How strongly can an electron–hole liquid bind?

Electrons of charge −1 and principal masses 1, 1 and 5 neutralize holes of charge 1 and principal masses 10, 10 and 30, in three dimensions, with Coulomb forces, in Hartree units. Both are fermions, whose numbers of flavours (spins and valleys, electrons first) are (2, 1), (2, 2), (4, 1), (8, 4) or (12, 8). We bound e, the least energy per hole over all numbers of particles.

The ratios of lower to upper bounds come from the printed numbers, and are rounded up.

Freeze one species, and let the other, with ν flavours and density ρ, move among them. By the Lieb–Thirring inequality its kinetic energy is at least K∫ρ^(5/3), with K = 0.3(6π²/(1.456ν))^(2/3)/m, where the geometric mean mass m is 1.71 for electrons and 14.43 for holes. Each step is rounded to the safe side.

Baxter's inequality bounds the whole Coulomb energy by −pΣ1/Dᵢ, Dᵢ being a moving particle's distance to the nearest frozen one, and p = 3. Add and subtract μ for each moving particle. Minimizing over ρ, the well (p/r − μ)₊ around each frozen particle costs at most w/√μ, with w = (π²/2)(0.6/K)^(3/2)p³. So e ≥ −μ − w/√μ.

Flavours | (2, 1) | (2, 2) | (4, 1) | (8, 4) | (12, 8)
electrons move: K | 1.307 | 1.307 | 0.8234 | 0.5187 | 0.3958
w | 41.45 | 41.45 | 82.88 | 165.8 | 248.7
best μ | 7.55 | 7.55 | 12.0 | 19.0 | 24.9
e ≥ | −22.7 | −22.7 | −36.0 | −57.1 | −74.8
holes move: K | 0.2458 | 0.1548 | 0.2458 | 0.09757 | 0.06146
w | 508.2 | 1017 | 508.2 | 2032 | 4065
best μ | 40.1 | 63.7 | 40.1 | 101 | 160
e ≥ | −121 | −192 | −121 | −304 | −482

Thomas–Fermi theory keeps the screening. By Teller's theorem its molecules lie above their separate atoms. For an atom of charge z, any screened potential zχ(br)/r with χ(0) = 1 gives E ≥ −1.6π(0.6/K)^(3/2)z^(5/2)I/√b − z²bJ/2, with I = ∫χ^(5/2)dy/√y and J = ∫χ′²dy. The best b turns that into −cz^(7/3)/K.

χ(y) | I, a Beta function | J | c ≤
(1 − y)², cut at 1 | B(1/2, 6) = 0.7388 | 4/3 | 2.376
(1 − y)⁴, cut at 1 | B(1/2, 11) = 0.5405 | 16/7 | 2.309
(1 + y)^(−9/2) | B(1/2, 43/4) = 0.5469 | 81/40 | 2.235
(1 + y)^(−5) | B(1/2, 12) = 0.5170 | 25/11 | 2.237

By the Lieb–Oxford inequality, exchange and correlation gain at most 1.64∫ρ^(4/3). A share x of the kinetic energy caps that at 1.64²/(4xK) for each moving particle. So e ≥ −a/(1 − x) − s/x, which at best is −(√a + √s)², with the atoms' a = 2.235/K and s = 0.6724/K. Finally, split H = (T₁ + θV) + (T₂ + (1 − θ)V) to use both kinetic energies. Bounds −A and −B go with the coupling's square, so e ≥ −θ²A − (1 − θ)²B, or −AB/(A + B) at best.

Flavours | (2, 1) | (2, 2) | (4, 1) | (8, 4) | (12, 8)
electrons move: a | 1.711 | 1.711 | 2.715 | 4.309 | 5.647
s | 0.5145 | 0.5145 | 0.8167 | 1.297 | 1.699
e ≥ | −4.11 | −4.11 | −6.51 | −10.4 | −13.6
holes move: a | 9.093 | 14.44 | 9.093 | 22.91 | 36.37
s | 2.736 | 4.344 | 2.736 | 6.892 | 10.95
e ≥ | −21.9 | −34.7 | −21.9 | −55.0 | −87.3
electrons' θ, by Teller | 0.84 | 0.89 | 0.77 | 0.84 | 0.87
e ≥, both, by Baxter | −19.2 | −20.3 | −27.8 | −48.1 | −64.8
e ≥, both, by Teller | −3.47 | −3.68 | −5.02 | −8.75 | −11.8

From above, distant excitons with a spherical 1s orbital and the direction-averaged reduced mass 90/73 give e ≤ −0.6164. Fermi seas at hole density n give tn^(2/3) − un^(1/3), or −u²/(4t) at best.

Flavours | (2, 1) | (2, 2) | (4, 1) | (8, 4) | (12, 8)
t, kinetic | 1.996 | 1.879 | 1.374 | 0.7918 | 0.5876
u, exchange | 1.605 | 1.418 | 1.461 | 1.011 | 0.8380
e ≤, seas | −0.322 | −0.267 | −0.388 | −0.322 | −0.298
best lower/best upper | 5.63 | 5.98 | 8.15 | 14.2 | 19.2

So the matter is stable, and its binding is known to within a factor that runs from 5.63 to 19.2.